Dicke model of 20 + 10 qubits

Qubits with Pauli matrices X, Y, Z form groups of N = 20 and 10, and Σₛ sums over group s. They couple to an untruncated mode through q = a + a† and yₛ = ΣₛXᵢ/√Nₛ. In units of a's quantum,
H = a†a + 0.125Σ₁Zᵢ + 0.25Σ₂Zᵢ + 0.2qy₁ + 0.4qy₂.
Enclose the ground energy E over all spin sectors, and ⟨q²⟩.

Bounds are rounded outwards (lower ones down, upper ones up), and product states' energies are rounded up. Gaps come from the printed numbers.

With |A|² = A†A, a†a = |a − a†|²/4 + q²/4 − 1/2, so the commuting coordinates x = (q, y₁, y₂) have the potential xᵀKx/4, with K = [1, 0.4, 0.8; 0.4, 0, 0; 0.8, 0, 0]. The qubits' splittings are Δ = 0.25, 0.5. If each group were an oscillator (Holstein–Primakoff), the squared frequencies would be the eigenvalues of diag(1, 0.25, 0.5)(K + diag(0, 0.25, 0.5)), so z³ − 1.3125z² − 0.031875z + 0.014375 = 0 and z ≈ −0.112, 0.0964, 1.33. A negative root means that ⟨X⟩ = 0 is unstable at large N, so there is no estimate. A product state with ⟨X⟩ = 0.793, 0.879, and each mode in its best Gaussian state, gives E ≤ −6.0316. Ritz's method on 5456 permutation-symmetric states about ⟨X⟩ = 0 gives E ≤ −6.0644, a gain of C ≈ 0.0328.

From below, subtract |A|²/4 for one operator A on each mode and each qubit, as if the ground state were a Gaussian in x.
For a: A = (a − a†) + 0.975q + 0.429y₁ + 0.726y₂. Its commutator leaves (0.975 − 1)/2 = −0.0125.
For a qubit of group 1: A = −icY + 0.641(X − y₁/√20) + (0.109q + 0.36y₁ − 0.302y₂)/√20. Its own X has the weight 0.641 + (0.36 − 0.641)/20 = 0.62695, so c = 0.25/0.62695 ≈ 0.39876 makes the commutator supply 0.125Z. In the sum over the group, Σ(X − y/√N)² = N − y² and its cross terms cancel, so the group costs 20(c² + 0.641²)/4 ≤ 2.8495.
For a qubit of group 2: A = −icY + 1.025(X − y₂/√10) + (0.188q − 0.309y₁ + 0.655y₂)/√10. Its own X has the weight 1.025 + (0.655 − 1.025)/10 = 0.988, so c = 0.5/0.988 ≈ 0.50607, and the cost is 10(c² + 1.025²)/4 ≤ 3.2669.
Let W's rows be the linear forms in x that end each A. What is left of K is
K + diag(0, 0.641², 1.025²) − WᵀW = [0.00215, 0.000577, 0.001928; 0.000577, 0.001759, −0.000339; 0.001928, −0.000339, 0.00332].
That is positive semidefinite, with the nonzero pivots 0.0022, 0.0016, 0.0011, so E ≥ −0.0125 − 2.8495 − 3.2669 = −6.1289.

With more digits, and with parts of W left out:
restriction | lower bound | gap/C | time
no x in the mode's A (adiabatic) | −6.532 | 14 | 20 ms
W diagonal | −6.729 | 20 | 20 ms
no q in the qubits' A | −6.138 | 2.2 | 20 ms
no y in the mode's A | −6.513 | 14 | 10 ms
no restriction | −6.1242 | 1.8 | 20 ms

Re-optimized squares give H + 0.05q² ≥ −5.5837 and H − 0.05q² ≥ −7.055. Subtracting E ≤ −6.0644 and dividing shows 9.614 ≤ ⟨q²⟩ ≤ 19.812 in the ground state, where a's vacuum has 1.

With one thing changed, and C taken afresh in each row:
change | product state's ⟨X⟩ | its energy | oscillator estimate | E | gap/C
mode–qubit couplings × 0.25 | 0, 0 | −5.0000000 | −5.0089908 | [−5.0089751, −5.0089720] | 3.5e-4
× 0.5 | 0, 0 | −5.00000 | −5.04126 | [−5.04081, −5.04069] | 0.0029
× 0.75 | 0.303, 0.409 | −5.0134 | unstable | [−5.1465, −5.1365] | 0.081
× 1.5 | 0.959, 0.979 | −11.1038 | unstable | [−11.1482, −11.1125] | 4.1
× 2 | 0.987, 0.993 | −18.9959 | unstable | [−19.0216, −18.9993] | 6.6
each N × 4 | 0.793, 0.879 | −24.126 | unstable | [−24.217, −24.158] | 1.8
each N × 20 | 0.793, 0.879 | −120.633 | unstable | [−120.723, −120.664] | 1.9